Two-sided bounds on the three lowest D° levels of charges −2/3, −1, +4 with masses 4, 1, ∞

Particles 1, 2 and 3 have charges −2/3, −1, +4 and masses 4, 1, ∞, and move in continuous space. With ħ = 1,
H = p₁²/8 + p₂²/2 − 8/(3r₁) − 4/r₂ + 2/(3r₁₂),
where r₁ and r₂ are measured from particle 3.
The D° sector has L = 2 and odd parity. It has no s orbitals, so its continuum starts at E∞ = −32/9, the 2p energy of the pair (1, 3). Enclose its lowest levels E₁ ≤ E₂ ≤ E₃, relative to the binding energies Bₖ = E∞ − Eₖ.

Bounds and the final ranges are rounded outwards (lower ends down, upper ends up). Gaps, shortfalls and percentages come from the printed numbers, unless stated otherwise.

Dropping the repulsion. Removing the positive term 2/(3r₁₂) lowers every level and leaves the hydrogenic energies −128/(9n₁²) − 8/n₂², of which those with both particles above 2p lie in the continuum. So E₁ ≥ −4.4445 (2p3d), E₂ ≥ −4.0556 (2p4d), E₃ ≥ −3.8756 (2p5d) and E₄ ≥ −3.7778 (2p6d). Particle 1's orbital is named first, and the two are coupled to L = 2. The radial functions begin 2p ∝ r₁ exp(−(16/3)r₁), 3d ∝ r₂² exp(−(4/3)r₂), 4d ∝ r₂²(1 − (1/3)r₂) exp(−r₂), 5d ∝ r₂²(1 − (8/15)r₂ + 0.0610r₂²) exp(−0.8r₂) and 6d ∝ r₂²(1 − (2/3)r₂ + (8/63)r₂² − 0.00705r₂³) exp(−(2/3)r₂).

Bazley's projection. Part of the repulsion can be put back: summed over the lowest j of these states, Cauchy–Schwarz gives 1/r₁₂ ≥ Σ |m⟩(D⁻¹)ₘₙ⟨n| with Dₘₙ = ⟨m|r₁₂|n⟩. For 2p3d, 2p4d, 2p5d and 2p6d,
D ≈ [2.67, −0.835, −0.325, −0.190; −0.835, 5.28, −1.54, −0.602; −0.325, −1.54, 8.64, −2.37; −0.190, −0.602, −2.37, 12.8],
(2/3)D⁻¹ ≈ [0.269, 0.0501, 0.0219, 0.0104; 0.0501, 0.145, 0.0314, 0.0134; 0.0219, 0.0314, 0.0886, 0.0182; 0.0104, 0.0134, 0.0182, 0.0562],
whose diagonal keeps 92%, 88%, 84% and 77% of their mean repulsions 0.291, 0.164, 0.106 and 0.0734. Adding such a matrix, unrounded, to the j energies and diagonalizing gives the bounds below, for some of the j tried. States left out keep their energies, and are named in brackets where they set a bound.
j | up to | E₁ ≥ | E₂ ≥ | E₃ ≥ | E₄ ≥
1 | 2p3d | −4.1949 | −4.0556 (2p4d) | −3.8756 (2p5d) | −3.7778 (2p6d)
2 | 2p4d | −4.1884 | −3.9162 | −3.8756 (2p5d) | −3.7778 (2p6d)
3 | 2p5d | −4.1866 | −3.9129 | −3.7851 | −3.7778 (2p6d)
4 | 2p6d | −4.1858 | −3.9117 | −3.7843 | −3.7189 (2p7d)
5 | 2p7d | −4.1853 | −3.9111 | −3.7836 | −3.7142
14 | 2p16d | −4.1844 | −3.9100 | −3.7825 | −3.7132

Temple and Lehmann. Take the bound on E₄ as ρ = −3.7132. No level lies between E₃ and ρ, so (H − E₃)(H + 3.7132) ≥ 0. Any ψ with ⟨H⟩ < −3.7132 and variance σ² then gives E₃ ≥ ⟨H⟩ − σ²/(−3.7132 − ⟨H⟩). Temple's bound uses the third Rayleigh–Ritz function, and Lehmann's the function that maximizes the right-hand side, among
ψ = [Aw₂P(Ω) + Aw₁P(Ω − 2)] exp(−5.33r₁ − 0.67r₂) + [Aw₂P(Ω − 1) + Aw₁P(Ω − 2)] exp(−6.1r₁ − 6.1r₂),
where wⱼ = xⱼ + iyⱼ, A = w₁z₂ − z₁w₂, and each P(n) is any polynomial of degree n in r₁, r₂, r₁₂ (absent for n < 0). For φ = Aw₂ exp(−5.33r₁ − 0.67r₂), with θᵢ the angle at particle i,
Hφ/φ ≈ −3.7756 − 0.00167/r₁ − 1.99/r₂ + 2/(3r₁₂),
[H, r₁₂]φ/φ ≈ −3.5/r₁₂ + 1.33 cos θ₁ + 0.67 cos θ₂ + w₁/(w₂r₁₂),
so a factor 1 + (4/15)r₁₂ cancels φ's pole at r₁₂ = 0. The table gives the Ritz upper bound, that function's variance, the two lower bounds, and the gap from Lehmann to Ritz.
Ω | terms | Ritz | σ² | Temple | Lehmann | gap/B₃ | seconds
1 | 5 | −1.58 | 1.21 | – | – | – | 0.02
2 | 16 | −3.77848 | 3.76e-4 | −3.7843 | −3.7825 | 0.018 | 0.05
3 | 38 | −3.77852 | 3.63e-4 | −3.7841 | −3.7808 | 0.010 | 0.1
4 | 75 | −3.77855 | 2.29e-4 | −3.7821 | −3.77939 | 0.0038 | 0.2
5 | 131 | −3.77856 | 8.73e-5 | −3.7799 | −3.77885 | 0.0013 | 0.9
6 | 210 | −3.778568 | 2.18e-5 | −3.77891 | −3.778639 | 3.2e-4 | 3
Up to Ω = 1 the Ritz value exceeds −3.7132, so no lower bound is given. Interval arithmetic certifies −3.778639 ≤ E₃ ≤ −3.778568, and the upper bound gives the scale B₃ ≈ 0.2230.

A certificate of 10 terms:
ψ = (1 − 0.455r₂ + 0.0218r₁₂ + 0.0441r₂² − 0.00728r₂r₁₂ + 0.000445r₁r₁₂ + 0.00054r₂²r₁₂ − 0.0000701r₁r₂r₁₂) Aw₂ exp(−5.33r₁ − 0.67r₂) + (−2.57r₂² + 3.47r₂r₁₂) Aw₂ exp(−6.1r₁ − 6.1r₂)
has ⟨H⟩ ≈ −3.77839 and σ² ≈ 1.75e-4. Subtracting 1.75e-4/0.06519 gives E₃ ≥ −3.7811, which is 0.011 B₃ short of the upper bound. Refitting without each term in turn, with unrounded coefficients, multiplies the shortfall by 25, 28, 1.5, 30, 1.5, 1.0, 1.4, 1.0, 1.1, 1.3.

What mattered for E₃. With the space at Ω = 4 restricted in one way at a time, the unrounded bounds lie this far from the unrounded Ritz value at Ω = 6, in units of B₃:
restriction | terms | Ritz above | Lehmann below
full space | 75 | 7.6e-5 | 0.0037
without exp(−6.1r₁ − 6.1r₂) | 45 | 1.7e-4 | 0.0070
no r₁₂ in P | 37 | 2.6e-4 | 0.012
even powers of r₁₂ in P | 49 | 1.7e-4 | 0.0091
P linear in r₁₂ | 59 | 7.7e-5 | 0.0038
P quadratic in r₁₂ | 70 | 7.6e-5 | 0.0037
only the factor Aw₂ | 55 | 1.7e-4 | 0.0043
exact cusps for each factor and exponential | 45 | 0.0016 | 0.053

Level 2. The lower bound on E₃, rounded down, now serves as ρ = −3.779, with
ψ = [Aw₂P(Ω) + Aw₁P(Ω − 2)] exp(−5.33r₁ − 1.1r₂) + [Aw₂P(Ω − 1) + Aw₁P(Ω − 2)] exp(−6.1r₁ − 6.1r₂). Its first term has Hφ/φ ≈ −4.1561 − 0.00167/r₁ − 0.7/r₂ + 2/(3r₁₂).
Ω | terms | Ritz | σ² | Temple | Lehmann | gap/B₂ | seconds
1 | 5 | −3.833 | 0.0615 | −5.0 | −4.18 | 0.99 | 0.02
2 | 16 | −3.897 | 0.0142 | −4.02 | −3.916 | 0.054 | 0.06
3 | 38 | −3.9036 | 0.00237 | −3.923 | −3.9051 | 0.0043 | 0.1
4 | 75 | −3.90427 | 2.24e-4 | −3.9061 | −3.90440 | 3.7e-4 | 0.3
5 | 131 | −3.904313 | 1.60e-5 | −3.90445 | −3.904324 | 3.2e-5 | 0.7
6 | 210 | −3.90431518 | 8.19e-7 | −3.9043218 | −3.90431603 | 2.4e-6 | 3
At Ω = 2, by the unrounded values, Lehmann gives up about 0.0034 in ⟨H⟩ to cut σ² from 0.0142 to 0.00251. So −3.90431603 ≤ E₂ ≤ −3.90431518, and the upper bound gives the scale B₂ ≈ 0.3488.

A certificate of 9 terms:
ψ = (1 − 0.216r₂ + 0.118r₁₂ + 0.0343r₂² − 0.0157r₁r₂ + 0.0162r₁r₁₂ − 0.0261r₁₂² − 0.0187r₂³ + 0.00161r₁₂³) Aw₂ exp(−5.33r₁ − 1.1r₂)
has ⟨H⟩ ≈ −3.90241 and σ² ≈ 4.20e-4. Subtracting 4.20e-4/0.12341 gives E₂ ≥ −3.9059, which is 0.0045 B₂ short of the upper bound. Refitted without each term in turn, the shortfall grows by factors of 51, 3.3, 2.5, 1.4, 1.1, 1.1, 1.9, 9.6, 1.4.

Uncertified moments of three trial functions for E₂, where a cusp is the mean logarithmic slope of ψ/A at contact:
function | Ritz, Ω = 2 | Lehmann, Ω = 2 | Ritz, Ω = 6
⟨r₁⟩ | 0.4693 | 0.4692 | 0.4691
⟨r₂⟩ | 5.551 | 5.257 | 6.268
⟨r₁₂⟩ | 5.579 | 5.287 | 6.292
⟨1/r₁₂⟩ | 0.2318 | 0.2539 | 0.2071
cusp in r₁ (Kato's value: −16/3) | −5.332 | −5.333 | −5.333

Level 1. The lower bound on E₂, rounded down, now serves as ρ = −3.905, with
ψ = [Aw₂P(Ω) + Aw₁P(Ω − 2)] exp(−5.33r₁ − 1.4r₂) + [Aw₂P(Ω − 1) + Aw₁P(Ω − 2)] exp(−6.1r₁ − 6.1r₂). Its first term has Hφ/φ ≈ −4.5311 − 0.00167/r₁ + 0.2/r₂ + 2/(3r₁₂).
Ω | terms | Ritz | σ² | Temple | Lehmann | gap/B₁ | seconds
0 | 1 | −4.137 | 0.0312 | −4.28 | −4.28 | 0.23 | 0.01
1 | 5 | −4.1739 | 0.00526 | −4.194 | −4.1800 | 0.0098 | 0.02
2 | 16 | −4.17633 | 5.83e-4 | −4.1785 | −4.17683 | 8.1e-4 | 0.06
3 | 38 | −4.176454 | 5.54e-5 | −4.17666 | −4.176526 | 1.2e-4 | 0.2
4 | 75 | −4.1764599 | 4.39e-6 | −4.176477 | −4.1764662 | 1.0e-5 | 0.4
5 | 131 | −4.17646021 | 3.02e-7 | −4.1764614 | −4.17646071 | 8.1e-7 | 0.9
6 | 210 | −4.176460225 | 3.29e-8 | −4.17646035 | −4.176460287 | 1.0e-7 | 2
At Ω = 2, by the unrounded values, Lehmann gives up about 2.8e-4 in ⟨H⟩ to cut σ² from 5.83e-4 to 2.06e-4. So −4.176460287 ≤ E₁ ≤ −4.176460225, and the upper bound gives the scale B₁ ≈ 0.6209.

A certificate of 8 terms:
ψ = (1 + 0.1r₂ + 0.16r₁₂ + 0.08r₂² − 0.067r₁r₂ + 0.065r₁r₁₂ − 0.034r₁₂² + 0.0029r₁₂³) Aw₂ exp(−5.33r₁ − 1.4r₂)
has ⟨H⟩ ≈ −4.176210 and σ² ≈ 1.77e-4. Subtracting 1.77e-4/0.27121 gives E₁ ≥ −4.17687, which is 6.6e-4 B₁ short of the upper bound. Refitted without each term in turn, the shortfall grows by factors of 120, 1.9, 3.2, 8.3, 1.8, 1.7, 1.7, 1.3.

Lehmann's bound on E₁ at Ω = 4, with other proved values of ρ, each rounded down, and its shortfall from the upper bound −4.176460225:
level that ρ bounds, and how | ρ | E₁ ≥ | shortfall/B₁
E₂, no repulsion | −4.056 | −4.1764742 | 2.3e-5
E₂, Bazley, j = 14 | −3.91 | −4.1764663 | 9.8e-6
E₂, as above | −3.905 | −4.1764662 | 9.6e-6
Lehmann's method can also skip a level. Bazley gives E₃ ≥ −3.783, and if (H − E)(H + 3.783) is negative on a two-dimensional space, then two levels lie in between, so E₁ > E. At Ω = 4 that gives E₁ ≥ −4.1764643, and cuts the shortfall from 9.6e-6 to 6.6e-6 B₁.

Bazley's slack. At j = 14, with an eigenvector of about 0.982 2p3d − 0.18 2p4d − 0.045 2p5d − 0.022 2p6d + …, the bound E₁ ≥ −4.1844 falls short of the best upper bound by 0.013 B₁. By the unrounded bounds, adding the single state 3p3d recovers 0.60% of the shortfall, 3d3p 1.3%, 3p4d 0.030%, 3d4p 0.022%, 3d4f 3.5% and 4p3d 0.055%. These gains needn't add, and these states together recover 5.5%.

What follows. Far out, particle 2 feels −10/(3r), so B = 50/(9ν²) defines an effective quantum number ν. The last 3 columns show how far each lower bound falls short of the best upper one, divided by that level's scale.
k | Bₖ | ν | no repulsion | Bazley | Lehmann
1 | 0.620904669 to 0.620904732 | 2.9912 to 2.9913 | 0.43 | 0.013 | 1.0e-7
2 | 0.34875962 to 0.34876048 | 3.9911 to 3.9912 | 0.43 | 0.016 | 2.4e-6
3 | 0.223012 to 0.223084 | 4.9903 to 4.9912 | 0.44 | 0.018 | 3.2e-4